7 repelling beads joined by 10 springs into two beads bridged by strands of 1, 2, 2, 2 and 3 springs

Classical beads a to g move in three dimensions. Each of the springs ab, ac, ad, ae, ag, bc, bd, be, bf, fg has the energy r²/2, and each of the 21 pairs of beads adds 1/r², r being their distance. Springs can cross. Enclose the lowest energy E₀.

Bounds are rounded outwards (lower ones down, upper ones up), the best c down, and energies in other dimensions up. Unless stated otherwise, gaps come from the printed bounds.

For any w > 0, 1/r² ≥ m(w) − wr²/2 with m = √(2w), and equality at w = 2/r⁴. Giving each pair a weight w leaves Σ m(w) plus a quadratic form in the positions, with the matrix Ω = L − L(w), where L is the springs' graph Laplacian and L(w) that of the weights. So Ω ⪰ 0 proves E₀ ≥ Σ m(w).

Equal weights. The degrees are 5, 5, 2, 2, 2, 2, 2, and det(λ − L) = λ(λ − 2)²(λ² − 7λ + 7)(λ² − 9λ + 17). Its lowest nonzero root, 1.2087, must cover the eigenvalue 7w of L(w), so w = 0.1726 (rounded down) and E₀ ≥ 12.33.

Paths. There are 10, 11 pairs at graph distances D = 1, 2. Try w = c/D⁴. By Cauchy–Schwarz a pair's r² is at most D times the sum of r² along a shortest path, so it loads each spring there by c/D³, shared equally among such paths. The loads, divided by c, are
ag bf: 1 + 4/8 = 1.5
ac ad ae bc bd be: 1 + 2/8 = 1.25
ab fg: 1 + 1/8 = 1.125
Loads up to 1 keep Ω ⪰ 0, so c ≈ 0.6667. The unrounded c gives m ≈ 1.1547, 0.2887 and E₀ ≥ 14.72. Testing Ω directly allows c = 0.7695, for 15.81.

Free weights. E is convex in the Gram matrix of the beads, so its minimum in 6 dimensions is easy to find, and its unrounded distances give the best w, here rounded down.
pairs | D | r | w | m | r in 3D
ab | 1 | 1.123 | 1.25 | 1.5811 | 1.12
ac ad ae bc bd be | 1 | 1.308 | 0.683 | 1.1688 | 1.31–1.32
ag bf | 1 | 1.403 | 0.515 | 1.0149 | 1.41
fg | 1 | 1.278 | 0.749 | 1.2239 | 1.29
af bg | 2 | 1.845 | 0.172 | 0.5865 | 1.85
cd ce de | 2 | 1.884 | 0.158 | 0.5621 | 1.63–2.37
cf cg df dg ef eg | 2 | 2.249 | 0.0782 | 0.3955 | 2.01–2.69
Ω has the diagonal 1.014, 1.014, 0.162, 0.162, 0.162, 0.329, 0.329, and exact elimination finds only the positive pivots 1.01, 0.952, 0.003, 0.002, 0.001, 0.008. So E₀ ≥ 17.07. Weights of 14 digits (<0.01 s) give 17.09, and with the best of 150 descents in 3D,
17.09 ≤ E₀ ≤ 17.30.

Relative to the upper bound, the gap is 29% with equal weights, 15% with paths, 8.6% with the best c and 1.2% with free weights. The relaxed optimum spans 4 dimensions (numerically), with Σx² = 4.27, 1.77, 1.77, 1.45 along its principal axes. The trial has Σx² = 5.12, 2.81, 1.45. Of the gap, from unrounded values, 0.1% is the quadratic form Ω, and the tangents lose 99.9%, led by the rows of cd (53.5%) and cf (45.8%). The best energies found in 1D (25.90) and in 2D (18.52) obey the same bound.